Two electrons and a fixed charge of −0.5 in a trap, lowest ¹Pᵉ state: finding a lower bound with a short, complete proof

Electrons 1 and 2 move around a fixed centre of charge −0.5. Their distances from it are a and b, and from each other u, and ∇ acts on the coordinates of both. A harmonic trap of frequency 0.4 pulls both towards the centre. E is the lowest level with orbital angular momentum 1 and even parity whose spatial wave function is symmetric in 1 and 2. In atomic units
  H = −∇²/2 + V, with V = 1/(2a) + 1/(2b) + 1/u + 2a²/25 + 2b²/25.
A large variational calculation gives a computed E, which guides the searches but is not used in the proofs. The task is to prove a lower bound without a basis set, and to find an upper bound.

Use Hylleraas's coordinates s = a + b, t = a − b and u. Let p = ab, and let c = (a² + b² − u²)/(2ab) be the cosine of the angle at the centre. So V = 1/u + s/(2p) + s²/25 + t²/25, and the configurations are |t| ≤ u ≤ s. The Cartesian coordinates x₁, y₁, x₂, y₂ are measured from the centre. The lowest state with angular momentum 0 about the z axis is unique and has no nodes beyond those that its symmetry forces, so it is χ times a function of s, t and u that is even in t, where χ = (x₁y₂ − y₁x₂)st. As ∇²χ = 0, ∇²(χf) = χΔf, where Δf = ∇²f + 2∇χ·∇f/χ. Then
  |∇s|² = 2, |∇t|² = 2, |∇u|² = 2, ∇s·∇t = 0, ∇s·∇u = s(1 − c)/u, ∇t·∇u = t(1 + c)/u, Δs = 4/s + 4s/p, Δt = 4/t − 4t/p, Δu = 12/u.

The local energy of φ = χ exp(−S) is
  W = Hφ/φ = V + ΔS/2 − |∇S|²/2.
For any state ψ of this form, integration by parts gives ⟨ψ|H − W|ψ⟩ = ∫|∇ψ − ψ∇φ/φ|²/2 ≥ 0, so E ≥ inf W (Barta's inequality). Here S must be finite inside the region. It may have cusps, but no kink across a surface, which would add a delta function to W. To be checked by hand, the proof must be short, so allow at most 45 terms in the numerator of W minus a constant, as one fraction in s, t and u. Limits are for ε → 0⁺. Proved bounds are rounded outwards.

A beam search adds simple terms to S one at a time, within that limit, with constants sized from the variational calculation. At each step it keeps up to three forms of S, judged by their gap to the computed E and the length of the numerator, and in all it tries about 140. The steps below retrace the start of the winning form, and show in hindsight that all but the last fall short of the final bound. Each new term is compared with others that are picked afterwards, from those that do clearly worse, or from the best few of those that are too long for the search.

Start with S = αs + β(a² + b²), for which
  W = 2α/s + 1/u + 10β + 2βa/s + 2βa/t + 2βb/s − 2βb/t + (4α + 1)s/(2p) + s²/25 + t²/25 − (α + βa + βb)² − (βa − βb)².
A search over simple configurations finds a few that bound inf W from above.
  At s = 1/ε + 4, t = 4, u = 4 (both far away, in line on the same side of the centre), ε²W tends to C₁ = 1/25 − β², which must not be negative.
  At s = 4, t = 2, u = 4 (in line on opposite sides of the centre), W is W₁ = −α² − 8αβ − 20β² + 19α/6 + 14β + 103/60.
  At s = 6, t = 2, u = 6 (in line on opposite sides of the centre), W is W₂ = −α² − 12αβ − 40β² + 11α/6 + 14β + 257/120.
So inf W ≤ W₁/8 + 7W₂/8 + 2C₁ = −α² − 23αβ/2 − 79β²/2 + 2α + 14β + 10409/4800, which is concave. Whatever the coefficients, that is at most 3.412.

Some candidates for a term γf, with all the coefficients optimized (computed):
  f | terms in the numerator | best γ | inf W
  t²/(10 + t²) | 42 | 0.050 | 3.397
  ln(50 + s²) | 24 | 0.79 | 3.384
  su²/(20 + s² + t²) | 111 | −0.076 | 3.440
  s² | 11 | no gain (meaning under about 1% of what is left to gain)
  u²/(20 + s²) | 53 | −0.40 | 3.430
  t⁴/s² | 17 | no gain
  ln(5 + u) | 27 | −0.76 | 3.439
Another candidate within the limit, ln(10 + s + u), does better at this step. But the winning form has f = ln(5 + u), for which Δf = 12/(u(5 + u)) − 2/(5 + u)², so that S = αs + β(a² + b²) + γ ln(5 + u).
The winning form has one more term, t²/s, which raises inf W to about 3.478 (computed). But no short proof is found beyond this step, so stop here.
This step's optimum has α ≈ −0.0898, β ≈ 0.200 and γ ≈ −0.758. To leave room to round the coefficients, aim for E ≥ 3.43. The best bound proved along the way is E ≥ 3.47, with S = −s/10 + (a² + b²)/5 − 4 ln(5 + u)/5 + t²/(25s), but its proof is not short enough to check by hand.

Round the coefficients to fractions one at a time, optimizing the rest again. Repeat with larger denominators, and keep the shortest proof found. With S = −s/10 + (a² + b²)/5 − 3 ln(5 + u)/4,
  ∂S/∂s = −1/10 + a/5 + b/5
  ∂S/∂t = a/5 − b/5
  ∂S/∂u = −3/(4(5 + u))
  ΔS = −2/(5s) + 4 + 4a/(5s) + 4a/(5t) + 4b/(5s) − 4b/(5t) − 2s/(5p) − 9/(u(5 + u)) + 3/(2(5 + u)²)
Multiply W − 3.43 by D = 400su(5 + u)²(s² − t²), which is positive, one part at a time:
  D(V − 3.43) = 10000s³ + 20000s²u − 10000st² − 30300s³u + 8000s²u² + 30300st²u − 13320s³u² + 800s²u³ + 13320st²u² + 400s⁵u − 1372s³u³ − 400st⁴u + 1372st²u³ + 160s⁵u² − 160st⁴u² + 16s⁵u³ − 16st⁴u³
  DΔS/2 = −9000s³ − 10000s²u + 9000st² + 2000t²u + 26500s³u − 4000s²u² − 26500st²u + 800t²u² + 11200s³u² − 400s²u³ − 11200st²u² + 80t²u³ + 1120s³u³ − 1120st²u³
  D|∇S|²/2 = 4su(2s − 1)²(5 + u)²(s² − t²) − 60s²(2s − 1)(5 + u)(u² − t²) + 16st²u(5 + u)²(s² − t²) − 120st²(5 + u)(s² − u²) + 225su(s² − t²)
    = 325s³u − 300s²t² + 300s²u² − 325st²u − 400s⁴u − 560s³u² + 340s²t²u + 60s²u³ + 560st²u² + 400s⁵u − 160s⁴u² − 116s³u³ + 160s²t²u² − 400st⁴u + 116st²u³ + 160s⁵u² − 16s⁴u³ + 16s²t²u³ − 160st⁴u² + 16s⁵u³ − 16st⁴u³
  N = D(W − 3.43) = 1000s³ + 10000s²u − 1000st² + 2000t²u − 4125s³u + 300s²t² + 3700s²u² + 4125st²u + 800t²u² + 400s⁴u − 1560s³u² − 340s²t²u + 340s²u³ + 1560st²u² + 80t²u³ + 160s⁴u² − 136s³u³ − 160s²t²u² + 136st²u³ + 16s⁴u³ − 16s²t²u³
W is lowest near s = 4.8, t = 0, u = 4.8, so try simple squares, including some that are small there, along with factors that can't be negative in any configuration, and choose among them by linear programming:
  N = u(1200 + 480u + 41u²)(5 − s)²(s² − t²)/3 + 54s(4 − u)²(s² − t²) + s(16 − su)²(su − t²)/2 + s(256s + 600su + 600t² + 4su² + st²u²)(s − u)/2 + s(48 + 42u + 4u³ + 11su³)(s² − t²)/6 + 12000t²u + 4800t²u² + 44s²t²u + s²u³/3 + 14st²u² + 1265t²u³/3
In the final forms, every term is a product of squares and of factors that are nonnegative in the allowed ranges, so W ≥ 3.43 everywhere, and E ≥ 3.43.

For an upper bound, try ψ = χP exp(−S), with S = αs and P a polynomial. With the parameters optimized (computed), a constant polynomial gives 3.9900. Add up to three more terms, one at a time, for as long as each closes at least 5% of the gap to the computed E and leaves the working short.
For the first of them, nine candidates are tried. The best, and a few of those that do clearly worse, would give:
  su: 3.8987
  t²: 3.7415
  u: 3.8748
  s: 3.8957
Keep t².
The other eight are tried for the next term, and are listed in the same way:
  t²u: 3.6883
  t⁴: 3.6627
  s: 3.6004
  u²: 3.7258
Keep s.
The other seven are tried for the next term, and are listed in the same way:
  s²: 3.5921
  t⁴: 3.5940
  u: 3.5973
  u²: 3.5998
Keep s².

Take S = 7s/5 and P = 51 + 3t² − 28s + s². By the variational principle E ≤ ⟨WP² + |∇P|²/2⟩/⟨P²⟩, where ⟨X⟩ is the mean of X with weight |χ|² exp(−2S). Here
  W = V + ΔS/2 − |∇S|²/2 = 14/(5s) + 1/u − 49/25 + 33s/(10p) + s²/25 + t²/25
  P² = 2601 − 2856s + 886s² + 306t² − 56s³ − 168st² + s⁴ + 6s²t² + 9t⁴
  |∇P|²/2 = 784 − 112s + 4s² + 36t²
The volume element times |χ|² is proportional to s²t²u(s² − t²)(s² − u²)(u² − t²), with t from 0 to u, u from 0 to s and s from 0 to ∞. Every integral is then a sum of ∫sˡtᵐuⁿ exp(−ks) = (l + m + n + 2)!/((m + 1)(m + n + 2)kˡ⁺ᵐ⁺ⁿ⁺³).
With the exact means, ⟨P²⟩ ≈ 2298.52 and ⟨WP² + |∇P|²/2⟩ ≈ 8260.37, which proves E ≤ 3.5938.

Together, 3.43 ≤ E ≤ 3.5938, a window of 0.1638.